Closing an energy window from both sides: 6 electrons in 5 orbitals of the cation C[CH+]C1C=N1

The cation C₄H₆N⁺ (SMILES C[CH+]C1C=N1, with its heavy atoms numbered from the left). Bond lengths in Å: C4–N 1.21; C3–N 1.53. We keep 6 electrons in 5 localized RHF/6-31G orbitals, and freeze the other 30. Filled in the mean field: 1 = σ(C3–N), 2 = sp(N), 3 = π(C4–N). Empty: 4 = π*(C4–N), 5 = σ*(C3–N).

H = Σ h_pq E_pq + ½ Σ (pq|rs)(E_pq E_rs − δ_qr E_ps), where E_pq = a_p†a_q + b_p†b_q, and a and b annihilate up and down electrons. Our bounds are for this finite model, defined by these rounded integrals, with h_pq = h_qp, (pq|rs) = (qp|rs) = (rs|pq) and all others zero. Repulsion integrals under 3 were replaced by their mean field. All energies are in millihartree.
h11 = −3457, h22 = −3481, h33 = −3045, h44 = −2669, h55 = −2683, h12 = −186, h13 = −9, h14 = −8, h15 = 434, h23 = −3, h25 = 84, h34 = 486, h45 = 6
(11|11) = 612, (11|22) = 476, (11|33) = 446, (11|44) = 437, (11|55) = 598, (22|22) = 771, (22|33) = 489, (22|44) = 486, (22|55) = 520, (33|33) = 514, (33|44) = 517, (33|55) = 447, (44|44) = 545, (44|55) = 438, (55|55) = 633
(12|12) = 36, (13|13) = 22, (14|14) = 14, (15|15) = 157, (23|23) = 48, (24|24) = 55, (25|25) = 49, (34|34) = 163, (35|35) = 14, (45|45) = 14
(11|12) = 38, (11|13) = 3, (11|14) = 3, (11|15) = −10, (11|25) = −47, (11|34) = −72, (22|12) = 24, (22|14) = 3, (22|15) = −153, (22|34) = −179, (22|45) = −5, (33|12) = 7, (33|15) = −84, (33|25) = −7, (33|34) = −43, (44|12) = 7, (44|15) = −84, (44|25) = −8, (44|34) = −12, (55|12) = 31, (55|14) = 4, (55|15) = −20, (55|25) = −38, (55|34) = −103
(12|15) = −15, (12|25) = −38, (12|34) = −21, (13|14) = −10, (13|23) = 11, (13|24) = −16, (13|35) = −12, (13|45) = 13, (14|23) = −11, (14|24) = 9, (14|34) = −3, (14|35) = 11, (14|45) = −11, (15|34) = 68, (15|45) = 3, (23|24) = −49, (23|35) = −8, (23|45) = 10, (24|35) = 10, (24|45) = −10, (25|34) = 7, (34|45) = 3, (35|45) = −13

We want a narrow window on the energy E of the lowest singlet. Is the lower bound or the trial state more at fault? The variational 2-RDM (two-electron reduced density matrix) lower bound, or bootstrap, is a semidefinite program. Its unknowns are the one- and two-body moments (expectation values), and it minimizes ⟨H⟩ under conditions that the true state meets. The moments that it finds, the minimizer, need not be those of any state. They can be taken real, and averaged over spin rotations. We start with the sum rules ⟨N⟩ = 6, ⟨E_pq N⟩ = 6⟨E_pq⟩ and ⟨S²⟩ = 0, and with ⟨O†O⟩ ≥ 0 for every O that removes two electrons (the P condition), adds two (Q) or moves one (G). At each step we try further conditions, going on to larger ones, up to a limit, if none gains much. We shortlist them by their results, and from that list keep the cheapest that gains at least two thirds as much as the best. We then try some larger trial states, and take the smallest that would gain more than that condition did. As if full CI were out of reach, we allow at most 42 coefficients.

For orbital 1, say, α1 = a1†a1, β1 = b1†b1, α1′ = 1 − α1, n1 = E11, m1 = 2 − n1, S1 is its spin, and z1 and s1 project on zero and single occupation. A configuration lists the number of electrons in each orbital. The upper bound comes from a cheap configuration-interaction (CI) trial state, here CI in the configurations 22200, 22020 and 02202, at −12684.657. Its main configurations, with their weights rounded down, are 22200 95.1%, 22020 4.1%, 02202 0.73%. We start from the minimizer's likeliest configuration, and add others, now and later, in order of their gains in perturbation theory. Numbers are computed in floating point unless they are called proved. Proved bounds are rounded outwards. Unproved energies and gains can be off by 1 in their last digit, as we round them so that they add up. Working uses the printed numbers, an expectation value given without working uses the unrounded moments, and a 0 may be a small number rounded.

Step 1. P, Q and G give −12697.557, which leaves a gap of 12.900. We show a few of the moments, rounded, in units of 10⁻⁵. We mostly pick ones that differ a lot from the trial state's, or that a test below depends on.
moment | meaning | trial state | minimizer
m2 | holes in sp(N) | 0 | 692
z2 | sp(N) empty | 0 | 332
m1n5 | holes in σ(C3–N) times electrons in σ*(C3–N) | 2939 | 3929
n4n5 | electrons in π*(C4–N) times electrons in σ*(C3–N) | 0 | 1782
S2·S4 | spin correlation of sp(N) and π*(C4–N) | 0 | −51
E42² | a pair from sp(N) to π*(C4–N) | 0 | −8755
E51E43 | electrons from σ(C3–N) to σ*(C3–N) and from π(C4–N) to π*(C4–N) | 0 | −12187
Against the trial state, the minimizer changes the terms of H that move no electrons by +11.34. Among the others, it saves most on moving two electrons from σ(C3–N) and π(C4–N) to π*(C4–N) and σ*(C3–N) (−16.92).
With K = n4 + n5 electrons excited, ⟨K(K − 1)⟩/⟨K⟩ would be 1 for double excitations alone. It is 1.00 in the trial state and 1.23 in the minimizer, whose excitations come in larger bunches.

Erdahl's T1 condition is ⟨O†O + OO†⟩ ≥ 0 for any sum O of products of three annihilators. The three-body terms cancel. T2 is like T1, but for products of a creator followed by two annihilators. The negative eigenvalues of the whole T1 matrix, over spin orbitals, add up to −3025 in those units, with most weight on products of the orbitals 135 (13%), 145 (11%), 345 (10%) and 134 (8%). Those of T2 add up to −20684, led by 4†15 (5%), 3†15 (4%), 4†35 (4%) and 3†34 (4%).

To find the numbered tests, we scan thousands of simple inequalities at the minimizer, and pick a few that it breaks, favouring short ones with a large estimated gain.

(1) X = α2′ + α5 − α1′ − β2′ takes integer values, so X(X − 1) ≥ 0.
⟨½X(X − 1)⟩ = ⟨α1′ + β2′ − α1′α2′ + α1′β2′ − α1′α5 − α2′β2′ + α2′α5 − β2′α5⟩ = 1059 + 346 − 106 + 100 − 1057 − 332 + 206 − 232 = −16, which is impossible. The trial state gives 0.

(2) W = 3 S2·S4 + 2 S2·S3 vanishes unless sp(N) has an unpaired electron. If only orbital 4 has one too, W ≥ −9/4, and if only 3 has, W ≥ −3/2. If both have, W is 5/4 in the quartet and −5/4 ± ½√7 in the doublets. So, rounding down, W ≥ −(21/8) s2.
⟨(21/8) s2 + 3 S2·S4 + 2 S2·S3⟩ = (21/8)(28) + 3(−51) + 2(−19) = −117.5, which is impossible. The trial state gives 0.

T2′ extends T2 by letting each of its two squares add its own single annihilators, on any of the same orbitals, to O. Braces limit O to some orbitals. Three sets in braces give the orbitals for each of O's three factors. We can ask that a few orbitals have a positive reduced density matrix, with only the electron numbers and spins that the other orbitals can complete. Its higher moments are new unknowns, shared with any other condition on those orbitals.
A condition's cost is its number of Lagrange multipliers: one for an equation or inequality, and r(r + 1)/2 for each spin block with r rows, which makes 1000 for P, Q and G. Its least eigenvalue is that of its matrix at the current minimizer, in the moments' units, with a row for each distinct product of operators. Its gain is the rise in the bound when we add it and solve again. A density matrix has a row for each allowed state. Higher moments are chosen to make the least eigenvalue as large as possible, even where kept conditions share them.
To search for good orbitals for a type of condition, we estimate the gains of many choices, solve with up to three of the most promising, and list the best. Other candidates may just take the orbitals of a numbered test. In all we solve with 14 conditions, and list 8.
condition | cost | least eigenvalue | gain
(1) alone | 1 | – | 0.033
T2 on {2,4} | 39 | −20 | 0.027
(2) for every choice of orbitals | 60 | – | 0.088
density matrix of {1,2,5} | 91 | −14 | 0.651
density matrix of {2,3,4} | 91 | −9.8 | 0.168
T2′ on {3,4}†{1,5}{1,5} | 139 | −190 | 0.396
density matrices of {1,2,5} and {2,3,4} | 182 | −14 | 0.742
T1 on {1,2,3,5} | 220 | −122 | 0.542
We keep the density matrix of {1,2,5}, and the gap falls to 12.249.

We can also lower the upper bound. The trial state has 3 coefficients, one for each spin-adapted configuration, and we try some with more.
trial state | coefficients | fall in energy
the same CI with 12111 and 20220 added | 6 | 7.086
CI with no singly occupied orbital (DOCI) | 10 | 3.800
the same CI with 12111, 20220, 20202, 02022, 21111, 22110, 11202 and 11220 added | 13 | 10.000
CISD (up to two electrons moved from 22200) | 28 | 9.108
We move to the same CI with 12111 and 20220 added, at −12691.743, and the gap falls to 5.163.

Step 2. The unit is now 10⁻⁴.
moment | meaning | trial state | minimizer
z3 | π(C4–N) empty | 363 | 403
m1n4 | holes in σ(C3–N) times electrons in π*(C4–N) | 38 | 162
n4n5 | electrons in π*(C4–N) times electrons in σ*(C3–N) | 38 | 196
S3·S5 | spin correlation of π(C4–N) and σ*(C3–N) | 9 | 17
E52² | a pair from sp(N) to σ*(C3–N) | 0 | −632
⟨K(K − 1)⟩/⟨K⟩ is 1.28, against 1.00 in the trial state.

The negative eigenvalues of T1 add up to −307, led by 135 (16%), 134 (15%), 345 (11%) and 145 (9%). Those of T2 add up to −2073, led by 3†34 (5%), 4†35 (5%), 4†34 (5%) and 3†35 (5%).

(3) W = S3·S4 − S3·S5 vanishes unless π(C4–N) has an unpaired electron. If only orbital 4 has one too, W ≥ −¾, and if only 5 has, W ≥ −¼. If both have, W is 0 in the quartet and ±½√3 in the doublets. So, rounding down, W ≥ −⅞ s3.
⟨⅞ s3 + S3·S4 − S3·S5⟩ = ⅞(31) + (−25) − 17 ≈ −14.9, which is impossible. The trial state gives 1.8.

(4) The spin of σ*(C3–N) can couple to π(C4–N) only while that holds one electron, and S3·S5 is −¾ in a singlet and ¼ in a triplet. So S3·S5 ≤ ¼ s3.
⟨¼ s3 − S3·S5⟩ = ¼(31) − 17 = −9.25, which is impossible. The trial state gives 0.5.

We solve with 13 conditions, and list 8.
condition | cost | least eigenvalue | gain
(4) alone | 1 | – | 0.036
(3) alone | 1 | – | 0.043
(4) for every choice of orbitals | 20 | – | 0.036
T2 on {1,3,4}†{3}{4,5} | 99 | −18 | 0.229
density matrices of {1,2,5} and {2,3,4} | 182 | −0.67 | 0.091
T1 on {1,3,4,5} | 220 | −25 | 0.348
density matrices of {1,3,4}, {1,3,5} and {3,4,5} | 273 | −2.1 | 0.562
T2 on {1,3,4} | 423 | −8.4 | 0.126
We keep the density matrices of {1,3,4}, {1,3,5} and {3,4,5}, and the gap falls to 4.601.

trial state | coefficients | fall in energy
the same CI with 20202 and 02022 added | 8 | 2.223
CI with a fixed number of electrons in each group of orbitals (2 in {1,5}, 2 in {2}, 2 in {3,4}) | 10 | −0.360
the same CI with 20202, 02022, 21111 and 22110 added | 11 | 2.775
multireference CISD (up to two electrons moved from 22200 or 22020) | 39 | 3.173
We move to the same CI with 20202 and 02022 added, at −12693.966, and the gap falls to 2.378.

Step 3. The unit is now 10⁻⁵.
moment | meaning | trial state | minimizer
m2n5 | holes in sp(N) times electrons in σ*(C3–N) | 284 | 871
m3n4 | holes in π(C4–N) times electrons in π*(C4–N) | 15572 | 16327
n4n5 | electrons in π*(C4–N) times electrons in σ*(C3–N) | 558 | 1355
E32² | a pair from sp(N) to π(C4–N) | 1389 | 1709
E51² | a pair from σ(C3–N) to σ*(C3–N) | −16945 | −17743
Against the trial state, the minimizer changes the terms of H that move no electrons by +4.21. Among the others, it saves most on moving a pair from σ(C3–N) to σ*(C3–N) (−1.25), then a pair from π(C4–N) to π*(C4–N) (−1.06), then two electrons from σ(C3–N) and π(C4–N) to π*(C4–N) and σ*(C3–N) (−0.92).

The negative eigenvalues of T1 add up to −1940, led by 145 (13%), 345 (12%), 134 (12%) and 135 (11%). Those of T2 add up to −13553, led by 4†15 (5%), 4†34 (5%), 3†34 (4%) and 2†13 (4%).

(5) This tests the amplitude for moving a pair from sp(N) to π(C4–N) with the T1 operators u = a3b3a4, v = a1a3b5 and w = a2b2a4, writing (u,v) for ⟨u†v + vu†⟩.
(u,u) = ⟨α3β3α4 + α3′β3′α4′⟩ = ⟨α4 + α3′β3′ − α3′α4 − β3′α4⟩ = 4353 + 3982 − 4158 − 4006 = 171
(v,v) = ⟨α1α3β5 + α1′α3′β5′⟩ = ⟨β5 + α1′α3′ − α1′β5 − α3′β5⟩ = 1142 + 157 − 841 − 260 = 198
(w,w) = ⟨α2β2α4 + α2′β2′α4′⟩ = ⟨α4 + α2′β2′ − α2′α4 − β2′α4⟩ = 4353 + 272 − 228 − 214 = 4183
(u,v) = ⟨a1†b5†b3a4⟩ = −110
(u,w) = ⟨a3†b3†b2a2⟩ = 855
(v,w) = 0
For O = 5u + 2v − w, (O,O) = 25(171) + 4(198) + 4183 + 20(−110) − 10(855) − 4(0) = −1500, which is impossible. The trial state gives 982.

Doublet or quartet limits O to that spin.
We solve with 10 conditions, and list 7.
condition | cost | least eigenvalue | gain
(5) with any coefficients | 6 | −50 | 0.036
quartet T2 on {1,2,3} | 45 | −17 | 0.007
T1 on {2,3}{4,5}{1,2,3} | 157 | −73 | 0.067
T1 on {1,3,4,5} | 220 | −108 | 0.073
density matrices of {1,2,3}, {1,2,4} and {2,3,4} | 273 | −11 | 0.288
T2′ on {3,4}†{3,4}{1,2,5} | 673 | −302 | 0.511
all of T1 | 875 | −217 | 0.746
We keep T2′ on {3,4}†{3,4}{1,2,5}, and the gap falls to 1.867.

trial state | coefficients | fall in energy
the same CI with 21111 and 22110 added | 11 | 0.552
the same CI with 21111, 22110, 11202, 20022, 22002, 02220, 10221 and 00222 added | 17 | 0.961
multireference CISD (up to two electrons moved from 22200 or 22020) | 39 | 0.950
CI with at most two singly occupied orbitals | 40 | −5.016
We move to the same CI with 21111 and 22110 added, at −12694.518, and the gap falls to 1.315.

Step 4.
moment | meaning | trial state | minimizer
m1m2 | holes in σ(C3–N) times holes in sp(N) | 0 | 226
m2n5 | holes in sp(N) times electrons in σ*(C3–N) | 324 | 744
m3n4 | holes in π(C4–N) times electrons in π*(C4–N) | 15810 | 16022
E32² | a pair from sp(N) to π(C4–N) | 1435 | 1629
E51E43 | electrons from σ(C3–N) to σ*(C3–N) and from π(C4–N) to π*(C4–N) | −11369 | −11959

The negative eigenvalues of T1 add up to −840, led by 344 (17%), 244 (12%), 255 (11%) and 125 (10%). Those of T2 add up to −6322, led by 2†13 (9%), 3†25 (9%), 2†34 (6%) and 1†24 (5%).

(6) This tests the amplitude for moving a pair from sp(N) to π(C4–N) with the T1 operators u = a3b3a4, v = a2b2a4 and w = a3a4b4.
(u,u) = ⟨α3β3α4 + α3′β3′α4′⟩ = ⟨α4 + α3′β3′ − α3′α4 − β3′α4⟩ = 4279 + 3879 − 4096 − 3915 = 147
(v,v) = ⟨α2β2α4 + α2′β2′α4′⟩ = ⟨α4 + α2′β2′ − α2′α4 − β2′α4⟩ = 4279 + 255 − 216 − 193 = 4125
(w,w) = ⟨α3α4β4 + α3′α4′β4′⟩ = ⟨α3′ − α3′α4 − α3′β4 + α4β4⟩ = 4128 − 4096 − 3915 + 4011 = 128
(u,v) = ⟨a3†b3†b2a2⟩ = 814
(u,w) = ⟨b4†b3α3′ − b4†b3α4⟩ = −292 − (−322) = 30
(v,w) = ⟨−a3†b4†b2a2⟩ = −59
For O = 5u − v − w, (O,O) = 25(147) + 4125 + 128 − 10(814) − 10(30) + 2(−59) = −630, which is impossible. The trial state gives 369.

We solve with 10 conditions, and list 5.
condition | cost | least eigenvalue | gain
T1 on {4}{2,3}{2,3,4} | 22 | −25 | 0.043
quartet T2 on {1,2,3,4} | 300 | −61 | 0.182
T2′ on {2,3}†{2,3}{4,5} | 336 | −35 | 0.045
T2 on {2,3,4} | 423 | −29 | 0.027
all of T1 | 875 | −112 | 0.353
We keep all of T1, and the gap falls to 0.962.

trial state | coefficients | fall in energy
the same CI with 11202 and 20022 added | 13 | 0.213
the same CI with 11202, 20022, 22002 and 02220 added | 15 | 0.330
the same CI with 11202, 20022, 22002, 02220, 10221, 02112, 00222 and 20112 added | 19 | 0.472
multireference CISD (up to two electrons moved from 22200 or 22020) | 39 | 0.398
We move to the same CI with 11202, 20022, 22002, 02220, 10221, 02112, 00222 and 20112 added, at −12694.990, and the gap falls to 0.490.

Step 5. The unit is now 10⁻⁴.
moment | meaning | trial state | minimizer
n4 | electrons in π*(C4–N) | 843 | 853
n5 | electrons in σ*(C3–N) | 210 | 218
m2n5 | holes in sp(N) times electrons in σ*(C3–N) | 40 | 48
E51² | a pair from σ(C3–N) to σ*(C3–N) | −1712 | −1732
E51E43 | electrons from σ(C3–N) to σ*(C3–N) and from π(C4–N) to π*(C4–N) | −1145 | −1192
Against the trial state, the minimizer changes the terms of H that move no electrons by +1.10. Among the others, it saves most on moving two electrons from σ(C3–N) and π(C4–N) to π*(C4–N) and σ*(C3–N) (−0.57), then a pair from σ(C3–N) to σ*(C3–N) (−0.32), then an electron from π(C4–N) to π*(C4–N) (−0.19).

The whole T1 matrix has hardly any negative part. The negative eigenvalues of T2 add up to −129, led by 3†34 (7%), 4†34 (6%), 5†35 (5%) and 2†13 (4%).

We solve with 9 conditions, and list 5.
condition | cost | least eigenvalue | gain
density matrices of {1,2,3}, {1,2,4} and {1,4,5} | 273 | −0.14 | 0.031
quartet T2 on {1,2,3,4} | 300 | −0.86 | 0.016
T2 on {1,2,3} | 423 | −0.29 | 0.001
quartet T2 | 1275 | −2.4 | 0.157
T2′ on {1,3,5}†{1,3,4}{1,3,5} | 1446 | −1.1 | 0.022
We keep quartet T2, and the gap falls to 0.333.

trial state | coefficients | fall in energy
the same CI with 12120 and 12201 added | 21 | 0.037
the same CI with 12120, 12201, 11112 and 11022 added | 24 | 0.057
the same CI with 12120, 12201, 11112, 11022, 21201, 11220, 12021 and 22101 added | 28 | 0.072
The condition gained more, so the trial state stays.

Step 6.
moment | meaning | trial state | minimizer
m1 | holes in σ(C3–N) | 189 | 194
n5 | electrons in σ*(C3–N) | 210 | 216
S1·S5 | spin correlation of σ(C3–N) and σ*(C3–N) | −24 | −26
E51² | a pair from σ(C3–N) to σ*(C3–N) | −1712 | −1723
E51E43 | electrons from σ(C3–N) to σ*(C3–N) and from π(C4–N) to π*(C4–N) | −1145 | −1200

The whole T1 matrix has hardly any negative part. The negative eigenvalues of T2 add up to −26, led by 4†34 (13%), 3†34 (11%), 5†15 (7%) and 1†15 (6%).

We solve with 11 conditions, and list 6.
condition | cost | least eigenvalue | gain
T1 on {1,2,3,4} | 220 | 0.46 | 0.000
density matrices of {1,2,3}, {1,2,4} and {1,4,5} | 273 | 0 | 0.009
quartet T2 on {1,2,3,4} | 300 | 0.04 | 0.000
density matrices of {1,2,3}, {1,2,4}, {1,4,5} and {2,3,4} | 364 | −0.01 | 0.016
density matrix of {1,3,4,5} | 475 | −0.23 | 0.226
T2 on {1,2,3,4,5}†{1,3,4}{2,3,5} | 4475 | −0.93 | 0.014
The last addition has cut the gain of quartet T2 on {1,2,3,4} from 0.016 to 0.000. We keep the density matrix of {1,3,4,5}, and the gap falls to 0.107.

trial state | coefficients | fall in energy
the same CI with 12120 and 12201 added | 21 | 0.037
the same CI with 12120, 12201, 11112 and 11022 added | 24 | 0.057
the same CI with 12120, 12201, 11112, 11022, 21201, 11220, 12021 and 22101 added | 28 | 0.072
The condition gained more, so the trial state stays.

We stop here, as the gap is under 0.3.

These six additions cost 3662. Leaving out each addition in turn would lose 0.022, 0.000, 0.000, 0.034, 0.088 and 0.226. So T2′ on {3,4}†{3,4}{1,2,5}, for one, could now be dropped. For comparison, with the last trial state, P, Q and G would leave 0.841 with all of T1 at a cost of 875, or 0.124 with all of T2′ at a cost of 10455.

For the conditions that we kept, the Lagrange multipliers write H as a constant plus terms with nonnegative expectation values (a sum-of-squares certificate, too long to print). Rounding them and the trial state, checking in exact arithmetic and rounding the result outwards proves −12695.098 ≤ E ≤ −12694.989.
Evaluating the certificate in the trial state shows where the remaining gap is, rounded so as to add up: 0.012 in Q, 0.004 in G, 0.009 in the density matrix of {1,2,5}, 0.004 in the density matrices of {1,3,4}, {1,3,5} and {3,4,5}, 0.015 in all of T1, 0.037 in quartet T2 and 0.026 in the density matrix of {1,3,4,5}. The other conditions have under 0.001 each. Full CI, which is affordable here, gives −12695.068, so 0.078 of the gap is the trial state's own error.